Raising a lower bound with many small moment matrices: 6 electrons in 5 orbitals of the cation CON(C)[NH3+] with its C1–O–N3–N5 dihedral at 150°

The cation C₂H₉N₂O⁺ (SMILES CON(C)[NH3+], with its heavy atoms numbered from the left), turned about its O–N3 bond so that the dihedral C1–O–N3–N5 is 150° (from 115°). Bond lengths in Å: O–N3 1.40; N3–C4 1.45. We keep 6 electrons in 5 atom-centred combinations of RHF/6-31G orbitals, and freeze the other 36. They are 1 = sp(N3→C4), 2 = sp(C4→N3), 3 = sp(O→N3), 4 = sp(N3→O), 5 = sp(N3).

Let a_p and b_p remove an up and a down electron from orbital p, and E_pq = a_p†a_q + b_p†b_q. Then H = Σ h_pq E_pq + ½ Σ (pq|rs) (E_pq E_rs − δ_qr E_ps) is defined by these rounded integrals, with h_pq = h_qp and (pq|rs) = (qp|rs) = (rs|pq). Any others are set to zero. That can drop small repulsion integrals, apart from their mean field, which we add to h. With that and the rounding, this H is only a model of the active space. Energies are in millihartree.
h11 = −3879, h22 = −2507, h33 = −2859, h44 = −3788, h55 = −3566, h12 = −491, h13 = −117, h14 = −132, h15 = −122, h23 = −43, h24 = −78, h25 = −98, h34 = −451, h35 = −88, h45 = −107
(11|11) = 970, (11|22) = 515, (11|33) = 387, (11|44) = 744, (11|55) = 654, (22|22) = 753, (22|33) = 265, (22|44) = 385, (22|55) = 362, (33|33) = 970, (33|44) = 514, (33|55) = 364, (44|44) = 902, (44|55) = 665, (55|55) = 789
(12|12) = 14, (13|13) = 3, (14|14) = 74, (15|15) = 53, (24|24) = 5, (25|25) = 8, (34|34) = 13, (35|35) = 4, (45|45) = 62
(11|12) = 18, (11|13) = 20, (11|14) = 13, (11|15) = 24, (11|24) = 7, (11|34) = −8, (11|35) = 12, (11|45) = −37, (22|12) = 20, (22|13) = 10, (22|14) = 7, (22|15) = 16, (22|23) = −3, (22|24) = −17, (22|25) = −34, (22|35) = 3, (22|45) = −22, (33|13) = −18, (33|14) = 35, (33|15) = −20, (33|23) = −5, (33|24) = 17, (33|25) = 5, (33|35) = −29, (33|45) = 34, (44|12) = −7, (44|13) = 9, (44|14) = 34, (44|15) = −19, (44|24) = 26, (44|25) = 17, (44|34) = 15, (44|35) = 6, (44|45) = 39, (55|12) = −6, (55|13) = 12, (55|14) = −42, (55|15) = 32, (55|24) = 17, (55|25) = 28, (55|34) = −5, (55|35) = 19, (55|45) = 21
(12|14) = 3, (12|15) = 2, (12|24) = −2, (12|25) = −3, (12|45) = −7, (13|14) = −4, (13|15) = 4, (13|45) = −5, (14|15) = −22, (14|25) = −7, (14|34) = 8, (14|35) = −7, (14|45) = 2, (15|24) = −6, (15|34) = −6, (15|35) = 4, (15|45) = −17, (24|25) = 2, (24|45) = 8, (25|45) = 7, (34|45) = 7, (35|45) = −3

E₀ is the lowest energy of this finite-basis H for 6 electrons with total spin 0. ⟨H⟩ is linear in the moments γ_pq = ⟨E_pq⟩ and Γ(pq|rs) = ⟨E_pq E_rs⟩ − δ_qr γ_ps, the spin-free one- and two-electron reduced density matrices (RDMs). As H is real, we can take the state to be real, with γ_pq = γ_qp and Γ(pq|rs) = Γ(rs|pq) = Γ(qp|sr). Minimizing ⟨H⟩ over all values of the moments that meet a chosen set of necessary conditions is a semidefinite program, and gives a lower bound (the variational 2-RDM method, or bootstrap).

Our operators are the excitations E_pq, the triplet excitations M_pq = √6 b_p†a_q, the singlet pairs S_pq = b_q a_p + b_p a_q, the triplet pairs T_pq = √6 a_q a_p, the hole pairs S† and T†, and c_p = √2 a_p and c†. The square roots only clear fractions. Averaging a state over all directions of its spin leaves γ and Γ unchanged, so we always do so, for trial states too. Then γ and Γ determine the averages of our operators' products. Normal ordering gives
⟨S_pq†S_rs⟩ = Γ(pr|qs) + Γ(ps|qr)
For holes, add 2δ_pq w_rs + 2δ_rs w_pq − δ_ps w_rq − δ_rq w_ps to each Γ(pq|rs), where w = δ − γ.

The N-representability conditions that we impose are:
- Sum rules, two for the number of electrons and one for the total spin: Σ γ_pp = 6, Σ_r Γ(pq|rr) = 5γ_pq and Σ_r Γ(pr|rq) = −γ_pq.
- Box bounds: 0 ≤ γ_pp ≤ 2, 0 ≤ Γ(pp|qq) ≤ 4, and any other γ is within ±1 and Γ within ±2.
- ⟨A†A⟩ ≥ 0 for each single operator A above.
- The square O†O has ⟨O†O⟩ ≥ 0 for every real combination O of the operators in a chosen basis, so that their moment matrix ⟨A†B⟩ is positive semidefinite. It has a block for each type of operator, and the constant 1 counts as type E. Complete blocks give the P (S, T), Q (S†, T†) and G (E, M) conditions.

This H is small enough to diagonalize, so we do that first. To make a trial state, we take the main kets of the exact lowest state, and optimize and round their amplitudes. This trial state, which we don't normalize, gives an upper bound. In its kets, pq creates the singlet pair a_p†b_q† + a_q†b_p†, and pp creates a_p†b_p†.
ψ = 200|11 34 55⟩ + 189|12 34 55⟩ + 181|11 33 55⟩ + 154|12 33 55⟩ + 141|12 44 55⟩ + 139|11 44 55⟩ + 122|22 34 55⟩ + 101|22 44 55⟩ + 92|22 33 55⟩ − 20|11 23 55⟩ − 15|11 24 55⟩ + 10|13 22 55⟩ − 9|11 33 44⟩ − 8|12 33 44⟩ + 8|14 22 55⟩ − 7|11 35 44⟩ − 7|12 35 44⟩ − 7|33 44 55⟩ + 6|14 23 55⟩ − 5|11 22 34⟩ − 5|22 33 44⟩ − 5|23 44 55⟩ − 4|11 22 33⟩ − 4|11 22 44⟩ − 4|13 44 55⟩ − 4|15 22 33⟩ − 4|15 23 44⟩ + 3|11 23 44⟩ − 3|11 25 34⟩ − 3|11 25 44⟩ − 3|14 33 55⟩ − 3|15 22 34⟩ + 3|15 24 33⟩ − 3|22 35 44⟩
Its energy is U ≈ −14210.708, and its correlation energy, counted from the determinant of its most occupied natural orbitals, is 44. The orbitals hold 1.21, 0.80, 1.05, 0.95 and 2.00 electrons, each rounded separately. By the gap we mean U minus the lower bound, and by a gain or loss a rise or fall of the lower bound. We also solve with complete blocks beforehand, and use that bound and E₀ to judge our progress and decide when to stop.

We start with these operators in the basis:
Complete blocks: M, T, T†
The bound is then −14297.8.

Small matrices are cheaper than large ones, so instead of enlarging that basis we now choose small sets of operators of one type, and require each set's own moment matrix to be positive semidefinite. Sets may overlap. A step can start a new set, extend one, or merge two, and its cost is the number of new entries below the diagonal. At each step we look for moves that would rule out the current minimizer, and shortlist them by cheap estimates that use ψ. We try each candidate by solving again, and keep the one that gains most for its cost. Those that we show or work through are picked afterwards: the best of each sort of move, and a random sample of the others. Choices are made before rounding, and ties or very near ties are broken arbitrarily. Gains, losses and computed bounds follow from the rounded gaps, so a very small gain or loss shows as zero. Moments, matrix entries, weights and other diagnostics are each rounded from unrounded values, so they can disagree in the last digits, or show as zero when small. Numbers are computed in floating point unless they are called proved. Proved bounds are rounded outwards, and the windows between them come from the printed numbers, as do percentages. By the minimizer we mean the optimal moments, taken near their analytic centre if they aren't unique.

Steps 1 to 8, showing only what we keep:
step | gap | choice | cost | gain
1 | 87.1 | start {S33†, S34†} | 1 | 32.2
2 | 54.9 | start {S12†, S22†} | 1 | 6.3
3 | 48.6 | start {E11, E12, E33} | 3 | 13.7
4 | 34.9 | add E34 to {E11, E12, E33} | 3 | 12.3
5 | 22.59 | add S44† to {S33†, S34†} | 2 | 1.50
6 | 21.09 | start {S11†, S44†, S55†} | 3 | 1.49
7 | 19.60 | add S33† to {S12†, S22†} | 2 | 0.75
8 | 18.85 | start {S12, S22} | 1 | 0.27

The dual solution is a certificate: it writes ⟨H⟩ as the bound plus nonnegative terms, such as weighted squares. A term's slack is its value in ψ, so the slacks add up to the gap and show where the bound, or ψ, falls short. In a tight certificate, an operator's square can therefore have a large weight only if the operator nearly annihilates ψ. A certificate's split into squares isn't unique, so squares that we quote in different places can come from different splits.

Step 9. The gap is 18.58. We try 20 candidates, and show 6.
Terms with most slack, taking at most one from each block: the square of E33 − 0.97 E11 + 0.77 E12 − 0.62 E34 with weight 117 has 6.5; the square of M41 − 0.94 M42 − 0.7 M23 − 0.65 M43 + … with weight 25 has 2.8.
candidate | a violated O | ⟨O†O⟩ | in ψ | cost | gain
merge {S33†, S34†, S44†} and {S11†, S44†, S55†} | S55† + 0.9 S44† + 0.7 S34† + 0.2 S11† | −0.073 | 0.018 | 4 | 0.98
add E14 to {E11, E12, E33, E34} | E11 − 0.94 E33 − 0.8 E12 + 0.56 E34 − 0.2 E14 | −0.0078 | 0.053 | 4 | 0.76
add E21 to {E11, E12, E33, E34} | E33 − 0.94 E11 + 0.7 E12 − 0.58 E34 − 0.05 E21 | −0.0024 | 0.054 | 4 | 0.31
add E53 to {E11, E12, E33, E34} | E53 + 0.7 E11 − 0.7 E33 − 0.5 E12 + 0.4 E34 | −0.031 | 0.030 | 4 | 0.97
add S55† to {S33†, S34†, S44†} | S55† + 0.9 S44† + 0.7 S34† | −0.046 | 0.0072 | 3 | 0.23
start {S15†, S45†} | S45† − 0.7 S15† | −0.0049 | 0.0010 | 1 | 0.10
We merge {S33†, S34†, S44†} and {S11†, S44†, S55†}.

Step 10. The gap is 17.60. We try 20 candidates, and show 7.
The off-diagonal moments that lower the minimizer's energy most, relative to ψ, are γ15 = 0.017 (0.002 in ψ; coefficient −244 in ⟨H⟩, counting every term with this moment), γ13 = 0.047 (0.035 in ψ; coefficient −234 in ⟨H⟩) and γ35 = 0.000 (−0.009 in ψ; coefficient −176 in ⟨H⟩).
The minimizer has Γ(45|55) = 0.007 (0.015 in ψ; coefficient 42 in ⟨H⟩) and γ44 = 0.960 (0.952 in ψ). For A = S45†, B = S55† and C = S14†,
⟨A†A⟩ = 2 − γ44 − γ55 + Γ(44|55) + Γ(45|54) = 0
⟨A†B⟩ = −2γ45 + 2Γ(45|55) = −0.0052, ⟨B†B⟩ = 4 − 4γ55 + 2Γ(55|55) = 0.013
⟨A†C⟩ = −γ15 + Γ(14|45) + Γ(15|44) = 0.017, ⟨B†C⟩ = 2Γ(15|45) = 0.046, ⟨C†C⟩ = 2 − γ11 − γ44 + Γ(11|44) + Γ(14|41) = 0.33
So O = A + 0.6B − 0.1C has ⟨O†O⟩ = −0.0072, against 0.0042 in ψ.
candidate | a violated O | ⟨O†O⟩ | in ψ | cost | gain
merge {S12†, S22†, S33†} and {S11†, S33†, S34†, S44†, S55†} | S11† + S55† + 0.6 S12† + 0.4 S44† + 0.2 S34† | −0.049 | 0.011 | 8 | 0.72
add E13 to {E11, E12, E33, E34} | E11 − 0.9 E33 − 0.8 E12 + 0.5 E34 − 0.15 E13 | −0.0079 | 0.054 | 4 | 0.71
add E14 to {E11, E12, E33, E34} | E11 − 0.9 E33 − 0.8 E12 + 0.5 E34 − 0.2 E14 | −0.0081 | 0.055 | 4 | 0.87
add E43 to {E11, E12, E33, E34} | E11 − 0.9 E33 − 0.7 E12 + 0.5 E34 − 0.1 E43 | −0.0044 | 0.050 | 4 | 0.57
add S55 to {S12, S22} | S22 − 0.64 S12 + 0.03 S55 | −0.0032 | 0.0050 | 2 | 0.10
start {S11†, S12†, S55†} | S11† + S55† + 0.6 S12† | −0.025 | 0.0071 | 3 | 0.14
start {S14†, S45†, S55†} | S45† + 0.6 S55† − 0.1 S14† | −0.0072 | 0.0042 | 3 | 0.26
We add E14 to {E11, E12, E33, E34}.

Step 11. The gap is 16.73. We try 18 candidates, and show 4.
Slack in each block or other part of the certificate, leaving out any that rounds to zero: E 5.9, M 7.7, S 0.1, S† 1.6, T† 1.4.
The minimizer has Γ(11|55) = 2.387 (2.413 in ψ) and γ44 = 0.960 (0.952 in ψ). For A = S45† and B = S15†,
⟨A†A⟩ = 2 − γ44 − γ55 + Γ(44|55) + Γ(45|54) = 0
⟨A†B⟩ = −γ14 + Γ(14|55) + Γ(15|54) = 0.0043, ⟨B†B⟩ = 2 − γ11 − γ55 + Γ(11|55) + Γ(15|51) = 0.005
So O = A − 0.6B has ⟨O†O⟩ = −0.0034, against 0.00084 in ψ.
candidate | a violated O | ⟨O†O⟩ | in ψ | cost | gain
merge {S12†, S22†, S33†} and {S11†, S33†, S34†, S44†, S55†} | S11† + S55† + 0.6 S12† + 0.3 S44† + 0.1 S34† | −0.046 | 0.014 | 8 | 0.68
add S14† to {S11†, S33†, S34†, S44†, S55†} | S33† + 0.9 S55† − 0.8 S44† − 0.3 S14† | −0.019 | 0.015 | 5 | 0.63
start {S15†, S45†} | S45† − 0.6 S15† | −0.0034 | 0.00084 | 1 | 0.09
start {S45†, S55†} | S45† + 0.4 S55† | −0.0023 | 0.00068 | 1 | 0.08
We add S14† to {S11†, S33†, S34†, S44†, S55†}.

Step 12. The gap is 16.10. We try 21 candidates, and show 8.
candidate | a violated O | ⟨O†O⟩ | in ψ | cost | gain
merge {S12†, S22†, S33†} and {S11†, S14†, S33†, S34†, S44†, S55†} | S11† + 0.8 S55† + 0.6 S12† + 0.6 S44† + 0.4 S34† + 0.03 S14† | −0.037 | 0.0081 | 10 | 0.51
add E21 to {E11, E12, E14, E33, E34} | E11 − 0.9 E33 − 0.8 E12 + 0.5 E34 − 0.1 E14 + 0.05 E21 | −0.0021 | 0.044 | 5 | 0.27
add E51 to {E11, E12, E14, E33, E34} | E51 − 0.75 E11 + 0.6 E12 + 0.6 E33 − 0.35 E34 | −0.012 | 0.025 | 5 | 0.47
add E53 to {E11, E12, E14, E33, E34} | E53 + 0.65 E11 − 0.65 E33 − 0.5 E12 + 0.4 E34 | −0.020 | 0.020 | 5 | 0.62
add S25 to {S12, S22} | S22 − 0.64 S12 − 0.1 S25 | −0.0042 | 0.0074 | 2 | 0.08
add S24† to {S11†, S14†, S33†, S34†, S44†, S55†} | S14† − 0.8 S55† + 0.7 S24† | −0.012 | 0.015 | 6 | 0.25
start {S33†, S45†} | S45† − 0.04 S33† | −0.0011 | 0.0011 | 1 | 0.11
start {S45†, S55†} | S45† + 0.3 S55† | −0.0016 | 0.00051 | 1 | 0.09
We add E53 to {E11, E12, E14, E33, E34}.

Step 13. The gap is 15.48. We try 18 candidates, and show 9.
candidate | a violated O | ⟨O†O⟩ | in ψ | cost | gain
merge {S12†, S22†, S33†} and {S11†, S14†, S33†, S34†, S44†, S55†} | S11† + 0.9 S55† + 0.6 S12† + 0.6 S44† + 0.4 S34† + 0.04 S14† | −0.038 | 0.0069 | 10 | 0.43
add E43 to {E11, E12, E14, E33, E34, E53} | E11 − 0.9 E33 − 0.7 E12 + 0.5 E34 − 0.1 E14 − 0.1 E43 | −0.0042 | 0.045 | 6 | 0.48
add S25 to {S12, S22} | S22 − 0.63 S12 − 0.1 S25 | −0.0038 | 0.0078 | 2 | 0.07
add S12† to {S11†, S14†, S33†, S34†, S44†, S55†} | S11† + S55† + 0.6 S12† + 0.1 S44† | −0.025 | 0.0033 | 6 | 0.25
add S24† to {S11†, S14†, S33†, S34†, S44†, S55†} | S14† − S55† + 0.6 S24† + 0.1 S34† | −0.014 | 0.027 | 6 | 0.14
add S35† to {S11†, S14†, S33†, S34†, S44†, S55†} | S35† + 0.7 S55† − 0.15 S14† + 0.1 S11† | −0.0036 | 0.010 | 6 | 0.30
start {E13, E14, E23} | E23 + 0.9 E14 + 0.4 E13 | −0.0072 | 0.019 | 3 | 0.07
start {S14†, S15†, S24†} | S15† − 0.8 S14† − 0.5 S24† | −0.0079 | 0.012 | 3 | 0.12
start {S15†, S45†} | S45† − 0.7 S15† | −0.0032 | 0.0010 | 1 | 0.08
We add E43 to {E11, E12, E14, E33, E34, E53}.

Step 14. The gap is 15.00. We try 18 candidates, and show 7.
candidate | a violated O | ⟨O†O⟩ | in ψ | cost | gain
merge {S12†, S22†, S33†} and {S11†, S14†, S33†, S34†, S44†, S55†} | S11† + 0.9 S55† + 0.6 S12† + 0.6 S44† + 0.4 S34† + 0.03 S14† | −0.036 | 0.0073 | 10 | 0.39
add E15 to {E11, E12, E14, E33, E34, E43, E53} | E11 − 0.9 E33 − 0.8 E12 + 0.54 E34 − 0.1 E14 − 0.1 E15 | −0.0052 | 0.051 | 7 | 0.45
add E22 to {E11, E12, E14, E33, E34, E43, E53} | E33 − 0.56 E11 − 0.4 E22 − 0.4 E34 + 0.35 E43 + 0.1 E14 | −0.0078 | 0.0067 | 7 | 1.98
add E25 to {E11, E12, E14, E33, E34, E43, E53} | E11 − 0.9 E33 − 0.82 E12 + 0.55 E34 − 0.1 E14 + 0.07 E25 | −0.0022 | 0.047 | 7 | 0.30
add E44 to {E11, E12, E14, E33, E34, E43, E53} | E33 − 0.7 E34 − 0.7 E44 + 0.6 E43 − 0.3 E11 | −0.030 | 0.023 | 7 | 4.38
add S15† to {S11†, S14†, S33†, S34†, S44†, S55†} | S15† + 0.7 S44† + 0.59 S34† | −0.012 | 0.0053 | 6 | 0.15
start {S15†, S45†} | S45† − 0.6 S15† | −0.0029 | 0.00084 | 1 | 0.08
We add E44 to {E11, E12, E14, E33, E34, E43, E53}.

Step 15. The gap is 10.62. We try 18 candidates, and show 7.
Terms with most slack: the square of E33 − 0.71 E34 − 0.56 E44 + 0.48 E43 + … with weight 203 has 1.5; the square of M12 + 0.69 M22 + 0.24 M42 − 0.22 M41 + … with weight 86 has 1.5.
The minimizer has Γ(22|22) = 0.229 (0.240 in ψ). For A = S22, B = S12 and C = S25,
⟨A†A⟩ = 2Γ(22|22) = 0.4580
⟨A†B⟩ = 2Γ(12|22) = 0.7212, ⟨B†B⟩ = Γ(11|22) + Γ(12|21) = 1.136
⟨A†C⟩ = 2Γ(22|25) = 0.049, ⟨B†C⟩ = Γ(12|25) + Γ(15|22) = −0.037, ⟨C†C⟩ = Γ(22|55) + Γ(25|52) = 0.80
So O = A − 0.64B − 0.1C has ⟨O†O⟩ = −0.0064, against 0.0074 in ψ.
candidate | a violated O | ⟨O†O⟩ | in ψ | cost | gain
merge {S12†, S22†, S33†} and {S11†, S14†, S33†, S34†, S44†, S55†} | S11† + 0.6 S12† + 0.5 S44† + 0.5 S55† + 0.4 S34† + 0.05 S14† | −0.043 | 0.0043 | 10 | 1.31
add E22 to {E11, E12, E14, E33, E34, E43, E44, E53} | E11 + E22 − E33 − E44 − 0.2 E14 | −0.036 | 0.0074 | 8 | 0.93
add S15 to {S12, S22} | S22 − 0.64 S12 − 0.05 S15 | −0.0036 | 0.0046 | 2 | 0.19
add S25 to {S12, S22} | S22 − 0.64 S12 − 0.1 S25 | −0.0064 | 0.0074 | 2 | 0.33
add S11† to {S12†, S22†, S33†} | S11† − 0.6 S22† | −0.014 | 0.0072 | 3 | 0.63
start {E14, E23} | E14 + 0.8 E23 | −0.0052 | 0.018 | 1 | 0.08
start {S11†, S22†} | S11† − 0.6 S22† | −0.014 | 0.0072 | 1 | 0.60
We start {S11†, S22†}.

Step 16. The gap is 10.02. We try 22 candidates, and show 5.
Slack by part: E 1.5, M 4.7, S 0.3, S† 2.0, T† 1.5.
The minimizer has Γ(25|25) = −0.035 (−0.016 in ψ; coefficient 8 in ⟨H⟩) and γ22 = 0.801 (0.796 in ψ). For A = S12†, B = S22† and C = S55†,
⟨A†A⟩ = 2 − γ11 − γ22 + Γ(11|22) + Γ(12|21) = 1.1191
⟨A†B⟩ = −2γ12 + 2Γ(12|22) = −1.1849, ⟨B†B⟩ = 4 − 4γ22 + 2Γ(22|22) = 1.2586
⟨A†C⟩ = 2Γ(15|25) = 0.0584, ⟨B†C⟩ = 2Γ(25|25) = −0.0691, ⟨C†C⟩ = 4 − 4γ55 + 2Γ(55|55) = 0.0112
So O = A + B + 0.8C has ⟨O†O⟩ = −0.0021, against 0.012 in ψ.
candidate | a violated O | ⟨O†O⟩ | in ψ | cost | gain
merge {S11†, S14†, S33†, S34†, S44†, S55†} and {S11†, S22†} | S11† + 0.7 S44† − 0.6 S22† + 0.52 S34† | −0.015 | 0.017 | 5 | 0.42
add S25 to {S12, S22} | S22 − 0.64 S12 − 0.1 S25 | −0.0049 | 0.0074 | 2 | 0.30
add S55† to {S12†, S22†, S33†} | S12† + S22† + S55† + 0.1 S33† | −0.015 | 0.0083 | 3 | 0.05
start {S11†, S12†, S35†} | S11† + 0.9 S35† + 0.6 S12† | −0.011 | 0.0054 | 3 | 0.10
start {S14†, S15†, S24†} | S15† − 0.8 S14† − 0.5 S24† | −0.011 | 0.012 | 3 | 0.20
We add S25 to {S12, S22}.

Step 17. The gap is 9.72. We try 20 candidates, and show 9.
Off the diagonal, the energy is lowered most by γ15 = 0.012 (0.002 in ψ; coefficient −244 in ⟨H⟩), Γ(14|14) = −0.031 (−0.005 in ψ; coefficient 74 in ⟨H⟩), Γ(14|41) = −0.602 (−0.576 in ψ; coefficient 74 in ⟨H⟩) and γ35 = −0.001 (−0.009 in ψ; coefficient −176 in ⟨H⟩).
candidate | a violated O | ⟨O†O⟩ | in ψ | cost | gain
merge {S12†, S22†, S33†} and {S11†, S14†, S33†, S34†, S44†, S55†} | S11† + 0.7 S44† + 0.6 S12† + 0.5 S34† + 0.5 S55† + 0.1 S14† | −0.052 | 0.0073 | 10 | 0.65
merge {S11†, S14†, S33†, S34†, S44†, S55†} and {S11†, S22†} | S11† + 0.7 S44† − 0.6 S22† + 0.52 S34† | −0.015 | 0.017 | 5 | 0.36
add E21 to {E11, E12, E14, E33, E34, E43, E44, E53} | E11 − 0.55 E33 − 0.53 E12 − 0.43 E44 + 0.3 E21 − 0.1 E14 | −0.0063 | 0.0039 | 8 | 0.41
add E22 to {E11, E12, E14, E33, E34, E43, E44, E53} | E11 + E22 − E33 − E44 − 0.2 E14 | −0.015 | 0.0074 | 8 | 0.21
add S12† to {S11†, S14†, S33†, S34†, S44†, S55†} | S11† + 0.7 S44† + 0.6 S12† + 0.6 S34† | −0.030 | 0.012 | 6 | 0.42
add S45† to {S11†, S22†} | S45† − 0.9 S11† + 0.58 S22† | −0.0088 | 0.0078 | 2 | 0.03
start {E13, E14, E23} | E23 + 0.9 E14 + 0.35 E13 | −0.011 | 0.019 | 3 | 0.22
start {E14, E23} | E14 + 0.8 E23 | −0.0047 | 0.018 | 1 | 0.06
start {S14†, S15†, S24†} | S15† − 0.8 S14† − 0.5 S24† | −0.012 | 0.012 | 3 | 0.21
We start {E13, E14, E23}.

Step 18. The gap is 9.50. We try 20 candidates, and show 7.
The minimizer has Γ(15|15) = −0.026 (−0.010 in ψ; coefficient 53 in ⟨H⟩) and Γ(11|11) = 0.640 (0.654 in ψ). For A = S11†, B = S55† and C = S22†,
⟨A†A⟩ = 4 − 4γ11 + 2Γ(11|11) = 0.4596
⟨A†B⟩ = 2Γ(15|15) = −0.0520, ⟨B†B⟩ = 4 − 4γ55 + 2Γ(55|55) = 0.012
⟨A†C⟩ = 2Γ(12|12) = 0.7609, ⟨B†C⟩ = 2Γ(25|25) = −0.074, ⟨C†C⟩ = 4 − 4γ22 + 2Γ(22|22) = 1.260
So O = A + 0.7B − 0.56C has ⟨O†O⟩ = −0.0064, against 0.0090 in ψ.
candidate | a violated O | ⟨O†O⟩ | in ψ | cost | gain
merge {S12†, S22†, S33†} and {S11†, S22†} | S11† + 0.64 S12† + 0.1 S33† | −0.0037 | 0.0063 | 2 | 0.13
merge {S12†, S22†, S33†} and {S11†, S14†, S33†, S34†, S44†, S55†} | S11† + 0.6 S12† + 0.6 S44† + 0.6 S55† + 0.4 S34† + 0.1 S14† | −0.046 | 0.0084 | 10 | 0.64
merge {S11†, S14†, S33†, S34†, S44†, S55†} and {S11†, S22†} | S11† + 0.9 S55† − 0.5 S22† + 0.1 S44† | −0.012 | 0.016 | 5 | 0.29
add S12† to {S11†, S14†, S33†, S34†, S44†, S55†} | S11† + 0.8 S55† + 0.6 S12† + 0.1 S44† | −0.029 | 0.0044 | 6 | 0.51
add S45† to {S11†, S14†, S33†, S34†, S44†, S55†} | S45† + 0.7 S55† + 0.1 S11† − 0.1 S14† | −0.0073 | 0.0071 | 6 | 0.27
add S45† to {S11†, S22†} | S45† − 0.9 S11† + 0.57 S22† | −0.0080 | 0.0069 | 2 | 0.03
start {S11†, S12†, S44†} | S11† + 0.64 S12† + 0.1 S44† | −0.0071 | 0.0080 | 3 | 0.27
We start {S11†, S12†, S44†}.

Step 19. The gap is 9.23. We try 19 candidates, and show 6.
The minimizer has Γ(14|54) = −0.019 (0.000 in ψ; coefficient 4 in ⟨H⟩) and Γ(11|55) = 2.397 (2.413 in ψ). For A = S15†, B = S44† and C = S34†,
⟨A†A⟩ = 2 − γ11 − γ55 + Γ(11|55) + Γ(15|51) = 0.002
⟨A†B⟩ = 2Γ(14|54) = −0.039, ⟨B†B⟩ = 4 − 4γ44 + 2Γ(44|44) = 0.861
⟨A†C⟩ = Γ(13|54) + Γ(14|53) = 0.022, ⟨B†C⟩ = −2γ34 + 2Γ(34|44) = −1.019, ⟨C†C⟩ = 2 − γ33 − γ44 + Γ(33|44) + Γ(34|43) = 1.224
So O = A + 0.6B + 0.5C has ⟨O†O⟩ = −0.018, against 0.0042 in ψ.
candidate | a violated O | ⟨O†O⟩ | in ψ | cost | gain
merge {S11†, S14†, S33†, S34†, S44†, S55†} and {S11†, S12†, S44†} | S11† + S55† + 0.6 S12† + 0.1 S44† | −0.023 | 0.0033 | 4 | 0.24
add E21 to {E11, E12, E14, E33, E34, E43, E44, E53} | E11 − 0.56 E12 − 0.54 E33 − 0.4 E44 + 0.3 E21 − 0.1 E14 | −0.0052 | 0.0040 | 8 | 0.35
add S55 to {S12, S22, S25} | S22 − 0.64 S12 − 0.05 S25 + 0.03 S55 | −0.0035 | 0.0045 | 3 | 0.25
add S55† to {S12†, S22†, S33†} | S55† + 0.9 S12† + 0.9 S22† + 0.1 S33† | −0.019 | 0.0066 | 3 | 0.06
add S15† to {S11†, S14†, S33†, S34†, S44†, S55†} | S15† + 0.6 S44† + 0.5 S34† | −0.018 | 0.0042 | 6 | 0.57
start {S15†, S34†, S44†} | S15† + 0.6 S44† + 0.5 S34† | −0.018 | 0.0042 | 3 | 0.21
We add S15† to {S11†, S14†, S33†, S34†, S44†, S55†}.

Step 20. The gap is 8.66. We try 18 candidates, and show 7.
The minimizer has Γ(11|11) = 0.642 (0.654 in ψ) and Γ(15|24) = 0.005 (0.000 in ψ; coefficient −12 in ⟨H⟩). For A = S45†, B = S11† and C = S12†,
⟨A†A⟩ = 2 − γ44 − γ55 + Γ(44|55) + Γ(45|54) = 0.0018
⟨A†B⟩ = 2Γ(14|15) = 0.0006, ⟨B†B⟩ = 4 − 4γ11 + 2Γ(11|11) = 0.464
⟨A†C⟩ = Γ(14|25) + Γ(15|24) = 0.0092, ⟨B†C⟩ = −2γ12 + 2Γ(11|12) = −0.719, ⟨C†C⟩ = 2 − γ11 − γ22 + Γ(11|22) + Γ(12|21) = 1.118
So O = A − 0.8B − 0.5C has ⟨O†O⟩ = −0.0071, against 0.0026 in ψ.
candidate | a violated O | ⟨O†O⟩ | in ψ | cost | gain
merge {S12†, S22†, S33†} and {S11†, S14†, S15†, S33†, S34†, S44†, S55†} | (no short one found with round coefficients and a sizeable violation) | – | – | 12 | 0.53
merge {S11†, S12†, S44†} and {S11†, S14†, S15†, S33†, S34†, S44†, S55†} | (no short one found with round coefficients and a sizeable violation) | – | – | 5 | 0.39
add S55 to {S12, S22, S25} | S22 − 0.65 S12 − 0.06 S25 + 0.03 S55 | −0.0027 | 0.0046 | 3 | 0.21
add S45† to {S11†, S12†, S44†} | S45† − 0.8 S11† − 0.5 S12† | −0.0071 | 0.0026 | 3 | 0.06
add S55† to {S11†, S12†, S44†} | S11† + S55† + 0.6 S12† | −0.024 | 0.0071 | 3 | 0.22
add S12† to {S11†, S14†, S15†, S33†, S34†, S44†, S55†} | S11† + S55† + 0.6 S12† | −0.024 | 0.0071 | 7 | 0.39
start {S11†, S12†, S55†} | S11† + S55† + 0.6 S12† | −0.024 | 0.0071 | 3 | 0.10
We merge {S11†, S12†, S44†} and {S11†, S14†, S15†, S33†, S34†, S44†, S55†}.

Step 21. The gap is 8.27. We try 20 candidates, and show 6.
The minimizer has Γ(22|22) = 0.235 (0.240 in ψ) and Γ(25|25) = −0.040 (−0.016 in ψ; coefficient 8 in ⟨H⟩). For A = S22, B = S12 and C = S55,
⟨A†A⟩ = 2Γ(22|22) = 0.4703
⟨A†B⟩ = 2Γ(12|22) = 0.7259, ⟨B†B⟩ = Γ(11|22) + Γ(12|21) = 1.1264
⟨A†C⟩ = 2Γ(25|25) = −0.080, ⟨B†C⟩ = 2Γ(15|25) = 0.077, ⟨C†C⟩ = 2Γ(55|55) = 3.98
So O = A − 0.65B + 0.03C has ⟨O†O⟩ = −0.0017, against 0.0048 in ψ.
candidate | a violated O | ⟨O†O⟩ | in ψ | cost | gain
merge {S12†, S22†, S33†} and {S11†, S12†, S14†, S15†, S33†, S34†, S44†, S55†} | (no short one found with round coefficients and a sizeable violation) | – | – | 6 | 0.14
add E31 to {E11, E12, E14, E33, E34, E43, E44, E53} | E33 − 0.73 E34 − 0.7 E44 + 0.6 E43 − 0.2 E11 − 0.06 E31 | −0.0017 | 0.0056 | 8 | 0.23
add E35 to {E11, E12, E14, E33, E34, E43, E44, E53} | E33 − 0.73 E34 − 0.72 E44 + 0.6 E43 − 0.2 E11 − 0.06 E35 | −0.0029 | 0.0059 | 8 | 0.50
add S55 to {S12, S22, S25} | S22 − 0.65 S12 − 0.05 S25 + 0.03 S55 | −0.0041 | 0.0042 | 3 | 0.31
start {S15†, S45†} | S45† − 0.9 S15† | −0.0025 | 0.0013 | 1 | 0.03
start {S25†, S33†, S44†} | S25† − 0.5 S33† + 0.45 S44† | −0.0057 | 0.0047 | 3 | 0.04
We add S55 to {S12, S22, S25}.

Step 22. The gap is 7.96. We try 18 candidates, and show 6.
Terms with most slack: the square of E33 − 0.71 E34 − 0.66 E44 + 0.57 E43 + … with weight 217 has 1.3; the square of M33 + 0.96 M44 + 0.9 M22 − 0.81 M41 + … with weight 33 has 1.1; the square of E23 + 0.86 E14 + 0.42 E13 with weight 48 has 0.9.
candidate | a violated O | ⟨O†O⟩ | in ψ | cost | gain
merge {S12†, S22†, S33†} and {S11†, S12†, S14†, S15†, S33†, S34†, S44†, S55†} | (no short one found with round coefficients and a sizeable violation) | – | – | 6 | 0.14
add E35 to {E11, E12, E14, E33, E34, E43, E44, E53} | E33 − 0.73 E34 − 0.73 E44 + 0.62 E43 − 0.2 E11 − 0.06 E35 | −0.0030 | 0.0053 | 8 | 0.47
add S22† to {S11†, S12†, S14†, S15†, S33†, S34†, S44†, S55†} | S12† + 0.9 S22† − 0.7 S44† − 0.6 S34† | −0.013 | 0.0082 | 8 | 0.14
add S25† to {S11†, S12†, S14†, S15†, S33†, S34†, S44†, S55†} | S25† + 0.6 S55† − 0.4 S33† + 0.4 S44† | −0.0090 | 0.0031 | 8 | 0.37
start {S14†, S45†, S55†} | S45† + 0.6 S55† − 0.1 S14† | −0.0037 | 0.0042 | 3 | 0.06
start {S25†, S33†, S44†} | S25† − 0.46 S33† + 0.4 S44† | −0.0039 | 0.0039 | 3 | 0.03
We add E35 to {E11, E12, E14, E33, E34, E43, E44, E53}.

Step 23, showing only what we keep:
step | gap | choice | cost | gain
23 | 7.49 | add S11 to {S12, S22, S25, S55} | 4 | 0.17

We stop here to keep the program small. We end with 6 sets and 81 entries, for which the bound is −14218.03 and the gap is 7.32:
set | loss if removed
E13, E14, E23 | 0.35
E11, E12, E14, E33, E34, E35, E43, E44, E53 | 37.9
S11, S12, S22, S25, S55 | 2.80
S12†, S22†, S33† | 1.88
S11†, S22† | 0.01
S11†, S12†, S14†, S15†, S33†, S34†, S44†, S55† | 4.75
Merging all the sets of each type would take 101 entries and leave a gap of 6.97.

Completing every block, which gives all of P, Q and G, would leave a gap of 2.167. Adding the T1 and T2 conditions as well, ⟨O†O + OO†⟩ ≥ 0 for every cubic O, would leave 0.515.

The sum-of-squares certificate for the conditions that we chose, rounded to rational numbers and verified in exact arithmetic, proves E₀ ≥ −14218.04. These are some of its main squares:
weight | operator | slack
215 | E33 − 0.71 E34 − 0.68 E44 + 0.59 E43 + … | 1.1
104 | S22 − 0.83 S12 + 0.17 S11 − 0.06 S25 + … | 0.2
101 | S12† + 0.94 S22† + 0.05 S33† | 0.5
97 | M22 + 0.82 M33 + 0.67 M44 + 0.55 M11 + … | 0.4
65 | M11 + 0.73 M21 − 0.36 M12 + 0.27 M33 + … | 0.4
48 | M44 + 0.7 M34 − 0.51 M43 − 0.22 M41 + … | 0.4
The operator E33 − 1.1 E34 takes an electron from the antibonding combination of sp(O→N3) and sp(N3→O), φ3 − 1.1φ4 (where φ_p is orbital p), which holds only 0.03 electrons. So its square averages to only 0.11 in ψ, against 1.5 for E33 alone.
The operator S22 − 0.8 S12 takes an electron from the antibonding combination of sp(C4→N3) and sp(N3→C4), φ2 − 0.8φ1, which holds only 0.02 electrons. So its square averages to only 0.028 in ψ, against 0.48 for S22 alone.
The operator S12† + 0.8 S22† puts an electron into the bonding combination of sp(N3→C4) and sp(C4→N3), φ1 + 0.8φ2, which already holds 1.98 electrons. So its square averages to only 0.024 in ψ, against 1.1 for S12† alone.

With the trial state, we have proved −14218.04 ≤ E₀ ≤ −14210.70, a window of 7.34, or 17% of ψ's correlation energy. Our earlier diagonalization gave E₀ ≈ −14211.22, so the lower bound is off by 6.82 and the upper by 0.52.